Closed walks for free fermions on an infinite strip of fused hexagons

Each site has one fermion mode, and the number of particles is free. H is the sum of h over all shifts of the site numbers by multiples of 4. Enclose the ground-state energy per cell, e₀, for
  (a) h = (−2c₁†c₂ − 2c₁†c₃ − 2c₂†c₄ − c₃†c₅ − c₄†c₆ + h.c.) + c₁†c₁ + c₂†c₂ − c₃†c₃ − c₄†c₄
  (b) h = (c₁†c₂ − c₁†c₃ − c₂†c₄ − c₃†c₅ − c₄†c₆ + h.c.)
  (c) h = (c₁†c₂ − 2c₁†c₃ − 2c₂†c₄ − c₃†c₅ − c₄†c₆ + h.c.) + c₁†c₁ + c₂†c₂ + 2c₃†c₃ + 2c₄†c₄
  (d) h = (−c₁†c₂ − 2c₁†c₃ − 2c₂†c₄ − c₃†c₅ − c₄†c₆ + h.c.)

Bounds, including intermediate ones, are rounded outwards (lower ones down, upper ones up). Percentages come from the rounded numbers as printed.

(a) Let T be the one-particle matrix, with traces per cell. Filling its negative levels gives e₀ = (tr T − S)/2, with S = tr |T|. S is bounded through the traces of powers of T, which are sums over closed walks. Here tr T = 0. Applied to each site's unit vector, T, T² and T³ give the nonzero amplitudes (with × marking repeats)
  site 1 (and 2, in another order): {−2 ×2, −1, 1}, {−4, 2 ×3, 4, 10}, {−34, −22, −14, −8 ×2, −4, −2, 2 ×3, 4, 18}
  site 3 (and 4): {−2, −1 ×2}, {2 ×3, 4, 6}, {−22, −14, −10, −6, −4 ×3, −2 ×3, 2, 4}
Their squared norms add up to tr T² = 2·10 + 2·6 = 32, tr T⁴ = 2·144 + 2·64 = 416 and tr T⁶ = 2·2336 + 2·896 = 6464. By Hölder's inequality, √((tr T²)³/tr T⁴) ≤ S ≤ √(n tr T²) for n sites. That is √(32³/416) ≤ S ≤ √(4·32), or 8.8752 ≤ S ≤ 11.3138.

By the rows' sums of absolute values, every level has a size x between 0 and 6. Sum over the levels a polynomial that is nonnegative there, and whose only odd power is x:
  (2x − 5)²(6 − x)(x + 11) = −4x⁴ + 339x² − 1445x + 1650, so S ≤ (−4·416 + 339·32 + 1650·4)/1445 ≤ 10.9232
  (x² − 6x + 8)²(x² + 12x + 44) = x⁶ − 48x⁴ + 1200x² − 3456x + 2816, so S ≤ (6464 − 48·416 + 1200·32 + 2816·4)/3456 = 565/54 ≤ 10.4630
Finally, e₀ = −S/2.

Hence −5.2315 ≤ e₀ ≤ −4.4376, a gap of 18% of the upper bound's depth below the spectrum's mean (at 0). A grid of wavevectors gives −5.088 (uncertified).

(b) Here tr T = 0. Applied to each site's unit vector, T, T² and T³ give the nonzero amplitudes
  site 1 (and 2): {−1 ×2, 1}, {−1 ×2, 1 ×2, 3}, {−4 ×2, −1 ×2, 2 ×2, 5}
  site 3 (and 4): {−1 ×2}, {−1 ×2, 1 ×2, 2}, {−4 ×2, −1 ×2, 1 ×2, 2}
So tr T² = 2·3 + 2·2 = 10, tr T⁴ = 2·13 + 2·8 = 42 and tr T⁶ = 2·67 + 2·40 = 214. By Hölder's inequality, √(10³/42) ≤ S ≤ √(4·10), or 4.8795 ≤ S ≤ 6.3246.

Now x ≤ 3:
  (2x − 3)²(3 − x)(x + 6) = −4x⁴ + 99x² − 243x + 162, so S ≤ (−4·42 + 99·10 + 162·4)/243 = 490/81 ≤ 6.0494
  (2x² − 7x + 5)²(4x² + 28x + 59) = 16x⁶ − 272x⁴ + 2211x² − 3430x + 1475, so S ≤ (16·214 − 272·42 + 2211·10 + 1475·4)/3430 = 2001/343 ≤ 5.8339
  x(x − 2)²(3 − x)(7x² + 49x + 100) = −7x⁶ + 131x⁴ − 1012x² + 1200x, so S ≥ (7·214 − 131·42 + 1012·10)/1200 = 1529/300 ≥ 5.0966
Finally, e₀ = −S/2.

Hence −2.9170 ≤ e₀ ≤ −2.5483, a gap of 14% of the upper bound's depth below the spectrum's mean (at 0). A grid of wavevectors gives −2.806.

(c) Here tr T = 6. Applied to each site's unit vector, T, T² and T³ give the nonzero amplitudes
  site 1 (and 2): {−2, −1, 1 ×2}, {−6, −3, −2, −1, 2 ×3, 7}, {−28, −17, −8, −4 ×2, −2, 4 ×2, 8 ×2, 14, 24}
  site 3 (and 4): {−2, −1, 2}, {−6, −3, −2, −1, 2 ×2, 9}, {−28, −17, −8, −4 ×2, −2, 2 ×2, 5, 10 ×2, 33}
So tr T² = 2·7 + 2·9 = 32, tr T⁴ = 2·111 + 2·139 = 500 and tr T⁶ = 2·2105 + 2·2495 = 9200. By Hölder's inequality, √(32³/500) ≤ S ≤ √(4·32), or 8.0954 ≤ S ≤ 11.3138.

Now x ≤ 5:
  (x − 2)²(5 − x)(x + 9) = −x⁴ + 57x² − 196x + 180, so S ≤ (−500 + 57·32 + 180·4)/196 = 73/7 ≤ 10.4286
  (x² − 6x + 7)²(x² + 12x + 43) = x⁶ − 51x⁴ + 1191x² − 3024x + 2107, so S ≤ (9200 − 51·500 + 1191·32 + 2107·4)/3024 = 10
Finally, e₀ = (6 − S)/2.

Hence −2 ≤ e₀ ≤ −1.0477, a gap of 24% of the upper bound's depth below the spectrum's mean (at 3). A grid of wavevectors gives −1.751.

(d) Here tr T = 0. Applied to each site's unit vector, T, T² and T³ give the nonzero amplitudes
  site 1 (and 2): {−2, −1 ×2}, {1, 2 ×3, 6}, {−14, −11, −10, −4 ×3, −2}
  site 3 (and 4): {−2, −1}, {1, 2 ×3, 5}, {−14, −10, −5, −4, −2 ×3}
So tr T² = 2·6 + 2·5 = 22, tr T⁴ = 2·49 + 2·38 = 174 and tr T⁶ = 2·469 + 2·349 = 1636. By Hölder's inequality, √(22³/174) ≤ S ≤ √(4·22), or 7.8227 ≤ S ≤ 9.3809.

Now x ≤ 4:
  (x − 2)²(4 − x)(x + 8) = −x⁴ + 44x² − 144x + 128, so S ≤ (−174 + 44·22 + 128·4)/144 = 653/72 ≤ 9.0695
  (x² − 5x + 6)²(x² + 10x + 31) = x⁶ − 32x⁴ + 583x² − 1500x + 1116, so S ≤ (1636 − 32·174 + 583·22 + 1116·4)/1500 = 6679/750 ≤ 8.9054
  x(2x − 5)²(4 − x)(36x² + 324x + 845) = −144x⁶ + 4504x⁴ − 56325x² + 84500x, so S ≥ (144·1636 − 4504·174 + 56325·22)/84500 ≥ 8.1779
Finally, e₀ = −S/2.

Hence −4.4527 ≤ e₀ ≤ −4.0889, a gap of 8.9% of the upper bound's depth below the spectrum's mean (at 0). A grid of wavevectors gives −4.385.